Is the ground state in a magnetic field rotationally symmetric?

(a) A particle in the plane has H = −∇² − BL + B²r²/4 + v, with L its angular momentum, B = 1 and v = 2r + 16/r. Let E(m) be its lowest energy with L = m. Without a field the ground state has m = 0. Prove or refute that it still has.
(b) As in (a), with B = 2.
(c) As in (a), with B = 10.

Bounds are rounded outwards (lower ones down, upper ones up). Differences and percentages come from the rounded numbers as printed.

(a) For ψ = rᵐe^(imθ)f(r) with m ≥ 0, f is a radial function in 2m + 2 dimensions with V = v + B²r²/4 − mB, and E(−m) = E(m) + 2mB.

For m = 4, V = r²/4 + 2r − 4 + 16/r. The state f = e^(−a²r²/2) has ⟨rⁿ⁺²⟩/⟨rⁿ⟩ = (n + 10)/(2a²) and ⟨r⟩ = 315√π/(256a), and kinetic energy 5a². So ⟨H⟩ = 5a² + 5/(4a²) + 315√π/(128a) − 4 + 35√π·a/8, which has a minimum near a = 0.723, and a = 3/4 gives E(4) ≤ 45/16 + 20/9 + 105√π/32 − 4 + 105√π/32 < 12.67.

For m = 0, V = r²/4 + 2r + 16/r. For real W(r), integrating ‖ψ′ + Wψ‖² by parts gives H = A†A + U, with A = d/dr + W and U = V + div W − W², where div W = W′ + W/r (it is enough to treat ψ that vanish near r = 0). As A†A ≥ 0, E(0) ≥ inf U, and a number lies under U if the difference can be written with no negative term. With W = ar, U = (1/4 − a²)r² + 2r + 2a + 16/r, and inf U is largest near a = 0.187. For W = r/4,
  div W = 1/2 and W² = r²/16
  U = 3r²/16 + 2r + 1/2 + 16/r
  r(U − 13) = 3r³/16 + 2r² − 25r/2 + 16 = (r − 2)²(3r/16 + 7/32) + (81/32)(r − 22/9)² ≥ 0
so E(0) ≥ 13.

So the claim is false. Uncertified, the levels for m = 0 to 5 are 14.133, 13.333, 12.879, 12.667, 12.611 and 12.656. The proved E(0) − E(4) ≥ 13 − 12.67 = 0.33 is 22% of the numerical difference.

(b) For m = 5, V = r² + 2r − 10 + 16/r. The state f = e^(−a²r²/2) has ⟨rⁿ⁺²⟩/⟨rⁿ⟩ = (n + 12)/(2a²) and ⟨r⟩ = 693√π/(512a), and kinetic energy 6a². So ⟨H⟩ = 6a² + 6/a² + 693√π/(256a) − 10 + 63√π·a/16, which has a minimum near a = 0.964, and a = 1 gives E(5) ≤ 6 + 6 + 693√π/256 − 10 + 63√π/16 = 2 + 1701√π/256 < 13.78.

For m = 0, V = r² + 2r + 16/r. With W = ar, U = (1 − a²)r² + 2r + 2a + 16/r, and inf U is largest near a = 0.323. For W = r/2,
  div W = 1 and W² = r²/4
  U = 3r²/4 + 2r + 1 + 16/r
  r(U − 79/5) = 3r³/4 + 2r² − 74r/5 + 16 = (3/4)r(r − 2)² + 5(r − 89/50)² + 79/500 ≥ 0
so E(0) ≥ 79/5 = 15.8.

So the claim is false. Uncertified, the levels for m = 0 to 5 are 17.713, 16.068, 15.017, 14.363, 13.958 and 13.711. The proved E(0) − E(5) ≥ 15.8 − 13.78 = 2.02 is 50% of the numerical difference.

(c) For m = 5, V = 25r² + 2r − 50 + 16/r. The state f = e^(−a²r²/2) has ⟨rⁿ⁺²⟩/⟨rⁿ⟩ = (n + 12)/(2a²) and ⟨r⟩ = 693√π/(512a), and kinetic energy 6a². So ⟨H⟩ = 6a² + 150/a² + 693√π/(256a) − 50 + 63√π·a/16, which has a minimum near a = 2.12, and a = 11/5 gives E(5) ≤ 726/25 + 3750/121 + 315√π/256 − 50 + 693√π/80 < 27.57.

For m = 0, V = 25r² + 2r + 16/r. With W = ar, U = (25 − a²)r² + 2r + 2a + 16/r, and inf U is largest near a = 1.99. For W = 2r,
  div W = 4 and W² = 4r²
  U = 21r² + 2r + 4 + 16/r
  r(U − 38) = 21r³ + 2r² − 34r + 16 = 21r(r − 2/3)² + 30(r − 13/18)² + 19/54 ≥ 0
so E(0) ≥ 38.

So the claim is false. Uncertified, the levels for m = 0 to 5 are 45.113, 37.513, 33.189, 30.500, 28.675 and 27.358. The proved E(0) − E(5) ≥ 38 − 27.57 = 10.43 is 59% of the numerical difference.